H₅⁴⁺ as a bow tie: a two-sided bound from Temple's inequality, with the next level bounded by Sturmians

An electron moves around these fixed nuclei, with positions (x, y, z) in bohr:
  1: charge 1 at (0, 0, 0)
  2: charge 1 at (0.696, 0.32, 0)
  3: charge 1 at (0.696, −0.32, 0)
  4: charge 1 at (−0.696, 0.32, 0)
  5: charge 1 at (−0.696, −0.32, 0)
E is the ground-state energy. In atomic units, without the constant repulsion between the nuclei, H = −∇²/2 + V, where V is the sum over the nuclei of −(charge)/(distance from the nucleus). Write Δ for ∇².
A variational calculation with many Gaussians gives E ≈ −4.9069 (computed). It guides the search, but the proof does not rely on it. The task is to bound E from both sides, without a basis set. Proved bounds are rounded outwards at each step, and the window comes from the printed bounds.

Let E₁ be the next level among states that are even in x, y and z, as the lowest one is. On these states (H − E)(H − E₁) ≥ 0, as no level lies between. For a trial state with mean ⟨H⟩ < E₁ and variance σ² = ⟨H²⟩ − ⟨H⟩², that gives
  ⟨H⟩ − σ²/(E₁ − ⟨H⟩) ≤ E ≤ ⟨H⟩ (Temple's inequality).
E₁ may be replaced by a proved lower bound that is still above ⟨H⟩, but not by a variational estimate, which is too high. So first bound E₁ from below.

Let T = (k² − ∇²)/2. By the Birman–Schwinger principle, H has as many levels below −k²/2 as −kT⁻¹V has eigenvalues above k. For one nucleus of charge Z, that operator's eigenvalues are Z/n, and its eigenfunctions are the Sturmians of shell n, which are hydrogen-like orbitals that all have the exponent k. Keep the shells n ≤ N on each nucleus, and raise its other eigenvalues to Z/(N + 1). In the inner product ⟨f|T|g⟩, that gives
  −kT⁻¹V ≤ C + F,
where the number C is the sum of Z/(N + 1) over the nuclei, and F is the sum of Z(1/n − 1/(N + 1)) times the projection on each shell that is kept. F has finite rank, so its eigenvalues are those of a small matrix of the Sturmians' overlaps. These are polynomials times exponentials, such as (1 + kR) exp(−kR) for two 1s Sturmians a distance R apart. If C plus F's second largest eigenvalue on these states is at most k, then E₁ ≥ −k²/2. Each step tries one more shell on each group of nuclei, up to N = 3, and keeps the best if it gains enough. Here are the smallest such k, rounded up, as shells are added, where N is listed for the groups of nuclei {1} and {2, 3, 4, 5}:
  N | size of the matrix | C | k | F's two largest eigenvalues | −k²/2, rounded down
  1, 1 | 2 | 2.500 | 2.76 | 1.073, 0.253 | −3.81
  2, 1 | 3 | 2.333 | 2.71 | 1.230, 0.372 | −3.68
  1, 2 | 5 | 1.833 | 2.24 | 1.792, 0.399 | −2.51 (kept)
  2, 2 | 6 | 1.667 | 2.13 | 2.010, 0.455 | −2.27
  1, 3 | 11 | 1.500 | 2.07 | 2.200, 0.562 | −2.15 (kept)
  2, 3 | 12 | 1.333 | 2 | 2.401, 0.663 | −2.00 (kept)
One more step, not shown, raises the bound by less than 5% of its distance from the computed E, so it is not kept. At k = 2, the condition was verified in interval arithmetic, which proves E₁ ≥ −2.

Terms that are alike share a coefficient, and are written as sums:
  Σ is over all the nuclei
  Σ_A is over nucleus 1
  Σ_B is over nuclei 2, 3, 4 and 5
  Σ_K is over the pairs (2, 3) and (4, 5), 0.64 apart
  Σ_L is over the pairs (1, 2), (1, 3), (1, 4) and (1, 5), 0.77 apart
Inside a sum, a is the electron's distance from the first nucleus and b from the second. So |∇a| = 1 and Δa = 2/a, and c = ∇a·∇b is the cosine of the angle between the directions to the two nuclei. Also r² = x² + y² + z².

Now take ψ = P, with P a combination of Slater-like functions, so that Hψ = VP − ΔP/2. The variance is the mean square of Hψ/ψ − ⟨H⟩, the deviation of the local energy. The tables of regions show where that is large, but do not steer the search. Each round scans a fixed list of functions, with exponents and constants sized from the variational calculation, skipping any that are nearly combinations of those in use. Of the candidates that do not raise ⟨H⟩ too far, it keeps the one that gives the least σ². The others shown are sampled afterwards, favouring a low σ² or ⟨H⟩ but leaving out near-ties with the one kept. These rounds are only computed, and the last state is then treated rigorously.

Using the computed E, draw an exponent at random near 0.9√(−2E), and round it. Start with equal orbitals on all the nuclei, P = Σ(exp(−2.8a)).
Then ⟨H⟩ ≈ −4.70 and σ² ≈ 5.7. Temple's correction is about 5.7/2.7 ≈ 2.1.

Round 1. The variance comes from these regions:
  region | probability | share of σ² | mean deviation there
  within 0.2 of nucleus 1 | 2% | 11% | 3
  within 0.2 of nucleus 2, 3, 4 or 5 | 7% | 74% | 5
  in between | 86% | 15% | −0.5
  over 1 from every nucleus | 5% | under 0.5% | −0.35
Some of the candidates have these Laplacians:
  f = exp(−2.8√(0.5 + r²)), Δf = (7.84r²/(0.5 + r²) + 2.8r²/((0.5 + r²)√(0.5 + r²)) − 8.4/√(0.5 + r²)) exp(−2.8√(0.5 + r²)).
  f = Σ_A(a exp(−4a)), Δf = Σ_A((2/a − 16 + 16a) exp(−4a)).
  f = Σ_A(a² exp(−4a)), Δf = Σ_A((6 − 24a + 16a²) exp(−4a)).
  f = Σ_L(exp(−1.4a − 1.4b)), Δf = Σ_L((−2.8/a − 2.8/b + 3.92(1 + c)) exp(−1.4a − 1.4b)).
  f = x² exp(−2.8√(1 + r²))/(1 + r²), Δf = (2/(1 + r²) − 19.6x²/((1 + r²)√(1 + r²)) − 14x²/(1 + r²)² + 7.84r²x²/(1 + r²)² + 14r²x²/((1 + r²)²√(1 + r²)) + 8r²x²/(1 + r²)³) exp(−2.8√(1 + r²)).
With the coefficients that minimize σ² for each of the 90 candidates, the results include:
  function | its coefficient | ⟨H⟩ | σ²
  exp(−2.8√(0.5 + r²)) | 15 | −4.891 | 0.288
  Σ_A(a exp(−4a)) | 3.1 | −4.817 | 3.22
  Σ_A(a² exp(−4a)) | 13 | −4.774 | 2.09
  Σ_L(exp(−1.4a − 1.4b)) | 9.9 | −4.872 | 0.594
  x² exp(−2.8√(1 + r²))/(1 + r²) | 70 | −4.274 | 3.11
Keep exp(−2.8√(0.5 + r²)). Rounded, P = Σ(exp(−2.8a)) + 15 exp(−2.8√(0.5 + r²)).
Then ⟨H⟩ ≈ −4.891 and σ² ≈ 0.29. Temple's correction is about 0.29/2.9 ≈ 0.10.

Round 2. The variance comes from these regions:
  region | probability | share of σ² | mean deviation there
  within 0.2 of nucleus 1 | 3% | 14% | −0.6
  within 0.2 of nucleus 2, 3, 4 or 5 | 3% | 31% | 0.2
  in between | 87% | 54% | −0.01
  over 1 from every nucleus | 7% | 1% | 0.20
Some of the candidates have these Laplacians:
  f = Σ_L((b − a) exp(−2.8b)), Δf = Σ_L((−2/a + 2/b − 11.2 + 5.6a/b − 7.84a + 7.84b + 5.6c) exp(−2.8b)).
  f = Σ_K(exp(−2.8a − 1.4b) + exp(−1.4a − 2.8b)), Δf = Σ_K((−5.6/a − 2.8/b + 1.96(5 + 4c)) exp(−2.8a − 1.4b) + (−2.8/a − 5.6/b + 1.96(5 + 4c)) exp(−1.4a − 2.8b)).
  f = Σ_K((a − b) exp(−2.8a) + (b − a) exp(−2.8b)), Δf = Σ_K((2/a − 2/b − 11.2 + 5.6b/a + 7.84a − 7.84b + 5.6c) exp(−2.8a) + (−2/a + 2/b − 11.2 + 5.6a/b − 7.84a + 7.84b + 5.6c) exp(−2.8b)).
  f = Σ_K(exp(−1.4a − 1.4b)), Δf = Σ_K((−2.8/a − 2.8/b + 3.92(1 + c)) exp(−1.4a − 1.4b)).
With the coefficients that minimize σ² for each of the 89 candidates, the results include:
  function | its coefficient | ⟨H⟩ | σ²
  Σ_L((b − a) exp(−2.8b)) | 0.41 | −4.896 | 0.0894
  Σ_K(exp(−2.8a − 1.4b) + exp(−1.4a − 2.8b)) | no gain (meaning under about 1%)
  Σ_K((a − b) exp(−2.8a) + (b − a) exp(−2.8b)) | 0.44 | −4.902 | 0.0772
  Σ_K(exp(−1.4a − 1.4b)) | 1.0 | −4.899 | 0.241
Keep Σ_K((a − b) exp(−2.8a) + (b − a) exp(−2.8b)). Rounded, P = Σ(exp(−2.8a)) + 9 exp(−2.8√(0.5 + r²)) + 0.44 Σ_K((a − b) exp(−2.8a) + (b − a) exp(−2.8b)).
Then ⟨H⟩ ≈ −4.902 and σ² ≈ 0.077. Temple's correction is about 0.077/2.9 ≈ 0.027.

Round 3. The variance comes from these regions:
  region | probability | share of σ² | mean deviation there
  within 0.2 of nucleus 1 | 3% | 1% | 0.12
  within 0.2 of nucleus 2, 3, 4 or 5 | 4% | 17% | −0.1
  in between | 87% | 80% | −0.01
  over 1 from every nucleus | 6% | 2% | 0.15
Some of the candidates have these Laplacians:
  f = Σ_L(exp(−0.56a − 2.24b)), Δf = Σ_L((−1.12/a − 4.48/b + 0.3136(17 + 8c)) exp(−0.56a − 2.24b)).
  f = Σ_B(a³ exp(−2.8a)), Δf = Σ_B((12a − 22.4a² + 7.84a³) exp(−2.8a)).
  f = exp(−2.8√(1 + r²)), Δf = (7.84r²/(1 + r²) + 2.8r²/((1 + r²)√(1 + r²)) − 8.4/√(1 + r²)) exp(−2.8√(1 + r²)).
  f = Σ_K((a − b)² exp(−1.4a − 1.4b)), Δf = Σ_K((4(a − b)/a − 2.8(a − b)²/a − 4(a − b)/b − 2.8(a − b)²/b + 4(1 − c) + 3.92(1 + c)(a − b)²) exp(−1.4a − 1.4b)).
  f = x² exp(−2.8√(0.5 + r²))/(0.5 + r²), Δf = (2/(0.5 + r²) − 19.6x²/((0.5 + r²)√(0.5 + r²)) − 14x²/(0.5 + r²)² + 7.84r²x²/(0.5 + r²)² + 14r²x²/((0.5 + r²)²√(0.5 + r²)) + 8r²x²/(0.5 + r²)³) exp(−2.8√(0.5 + r²)).
  f = Σ_L(exp(−2.8b)/(0.5 + a)), Δf = Σ_L((−5.6/(b(0.5 + a)) + 7.84/(0.5 + a) − 2/(a(0.5 + a)²) + 5.6c/(0.5 + a)² + 2/(0.5 + a)³) exp(−2.8b)).
With the coefficients that minimize σ² for each of the 88 candidates, the results include:
  function | its coefficient | ⟨H⟩ | σ²
  Σ_L(exp(−0.56a − 2.24b)) | 0.47 | −4.9035 | 0.0538
  Σ_B(a³ exp(−2.8a)) | −0.039 | −4.9027 | 0.0756
  exp(−2.8√(1 + r²)) | 2.4 | −4.9015 | 0.0757
  Σ_K((a − b)² exp(−1.4a − 1.4b)) | no gain
  x² exp(−2.8√(0.5 + r²))/(0.5 + r²) | 4.3 | −4.9028 | 0.0362
  Σ_L(exp(−2.8b)/(0.5 + a)) | 0.52 | −4.9034 | 0.0529
Keep x² exp(−2.8√(0.5 + r²))/(0.5 + r²). Rounded, P = Σ(exp(−2.8a)) + 10 exp(−2.8√(0.5 + r²)) + 0.37 Σ_K((a − b) exp(−2.8a) + (b − a) exp(−2.8b)) + 4x² exp(−2.8√(0.5 + r²))/(0.5 + r²).
Then ⟨H⟩ ≈ −4.903 and σ² ≈ 0.037. Temple's correction is about 0.037/2.9 ≈ 0.013.

Round 4. The variance comes from these regions:
  region | probability | share of σ² | mean deviation there
  within 0.2 of nucleus 1 | 2% | 13% | −0.38
  within 0.2 of nucleus 2, 3, 4 or 5 | 4% | 21% | −0.08
  in between | 87% | 61% | 0.01
  over 1 from every nucleus | 7% | 5% | 0.13
Some of the candidates have these Laplacians:
  f = exp(−4√(0.5 + r²)), Δf = (16r²/(0.5 + r²) + 4r²/((0.5 + r²)√(0.5 + r²)) − 12/√(0.5 + r²)) exp(−4√(0.5 + r²)).
  f = Σ_K(exp(−0.56a − 2.24b) + exp(−2.24a − 0.56b)), Δf = Σ_K((−1.12/a − 4.48/b + 0.3136(17 + 8c)) exp(−0.56a − 2.24b) + (−4.48/a − 1.12/b + 0.3136(17 + 8c)) exp(−2.24a − 0.56b)).
  f = Σ_K(b exp(−2.8a) + a exp(−2.8b)), Δf = Σ_K((2/b − 5.6b/a + 7.84b − 5.6c) exp(−2.8a) + (2/a − 5.6a/b + 7.84a − 5.6c) exp(−2.8b)).
  f = Σ_L(a exp(−2.8b)), Δf = Σ_L((2/a − 5.6a/b + 7.84a − 5.6c) exp(−2.8b)).
  f = Σ_L(exp(−2a − 2b)), Δf = Σ_L((−4/a − 4/b + 8 + 8c) exp(−2a − 2b)).
With the coefficients that minimize σ² for each of the 87 candidates, the results include:
  function | its coefficient | ⟨H⟩ | σ²
  exp(−4√(0.5 + r²)) | 1.9 | −4.9034 | 0.0350
  Σ_K(exp(−0.56a − 2.24b) + exp(−2.24a − 0.56b)) | −0.17 | −4.9037 | 0.0285
  Σ_K(exp(−2.8b)/(0.5 + a) + exp(−2.8a)/(0.5 + b)) | −0.065 | −4.9026 | 0.0320
  Σ_K(b exp(−2.8a) + a exp(−2.8b)) | −0.053 | −4.9035 | 0.0356
  Σ_L(a exp(−2.8b)) | −0.18 | −4.9057 | 0.0161
  Σ_L((b − a) exp(−2.8b)) | 0.24 | −4.9056 | 0.0119
  Σ_L(exp(−2a − 2b)) | 0.42 | −4.9051 | 0.0203
Keep Σ_L((b − a) exp(−2.8b)). Rounded, P = Σ(exp(−2.8a)) + 8.3 exp(−2.8√(0.5 + r²)) + 0.16 Σ_K((a − b) exp(−2.8a) + (b − a) exp(−2.8b)) + 4x² exp(−2.8√(0.5 + r²))/(0.5 + r²) + 0.24 Σ_L((b − a) exp(−2.8b)).
Then ⟨H⟩ ≈ −4.9056 and σ² ≈ 0.012. Temple's correction is about 0.012/2.9 ≈ 0.0041.

Round 5. The variance comes from these regions:
  region | probability | share of σ² | mean deviation there
  within 0.2 of nucleus 1 | 3% | 17% | −0.02
  within 0.2 of nucleus 2, 3, 4 or 5 | 4% | 12% | −0.14
  in between | 87% | 59% | within ±0.005
  over 1 from every nucleus | 6% | 12% | 0.11
Some of the candidates have these Laplacians:
  f = Σ_L((a − b) exp(−2.8a)), Δf = Σ_L((2/a − 2/b − 11.2 + 5.6b/a + 7.84a − 7.84b + 5.6c) exp(−2.8a)).
  f = Σ_L((a² − b²) exp(−4a)), Δf = Σ_L((−24a + 8b²/a + 16a² − 16b² + 16bc) exp(−4a)).
  f = Σ_B(exp(−4a)), Δf = Σ_B((16 − 8/a) exp(−4a)).
  f = Σ_L(b exp(−2.8a)), Δf = Σ_L((2/b − 5.6b/a + 7.84b − 5.6c) exp(−2.8a)).
With the coefficients that minimize σ² for each of the 85 candidates, the results include:
  function | its coefficient | ⟨H⟩ | σ²
  Σ_L((a − b) exp(−2.8a)) | 0.057 | −4.90639 | 0.00405
  Σ_L((a² − b²) exp(−4a)) | 0.081 | −4.90638 | 0.00387
  Σ_B(exp(−4a)) | 0.090 | −4.90599 | 0.00956
  Σ_L(b exp(−2.8a)) | −0.075 | −4.90647 | 0.00429
  x² exp(−2.8√(1 + r²))/(1 + r²) | −4.6 | −4.90605 | 0.0107
Keep Σ_L((a² − b²) exp(−4a)). Rounded, P = Σ(exp(−2.8a)) + 5.5 exp(−2.8√(0.5 + r²)) + 0.14 Σ_K((a − b) exp(−2.8a) + (b − a) exp(−2.8b)) + 1.7x² exp(−2.8√(0.5 + r²))/(0.5 + r²) + 0.367 Σ_L((b − a) exp(−2.8b)) + 0.08 Σ_L((a² − b²) exp(−4a)).
Then ⟨H⟩ ≈ −4.9064 and σ² ≈ 0.0040. Temple's correction is about 0.0040/2.9 ≈ 0.0014.
One more round finds a smaller σ², but it is below the search's preset floor on σ², so that state is not kept, and the search stops.

For the last state kept, integration with interval arithmetic on boxes, with separate bounds at the nuclei and far away, gives −4.90649 ≤ ⟨H⟩ ≤ −4.90626 and σ² ≤ 0.00399. Temple's correction is at most 0.00399/2.90 ≤ 0.00138, which proves −4.90787 ≤ E ≤ −4.90626, a window of 0.0016.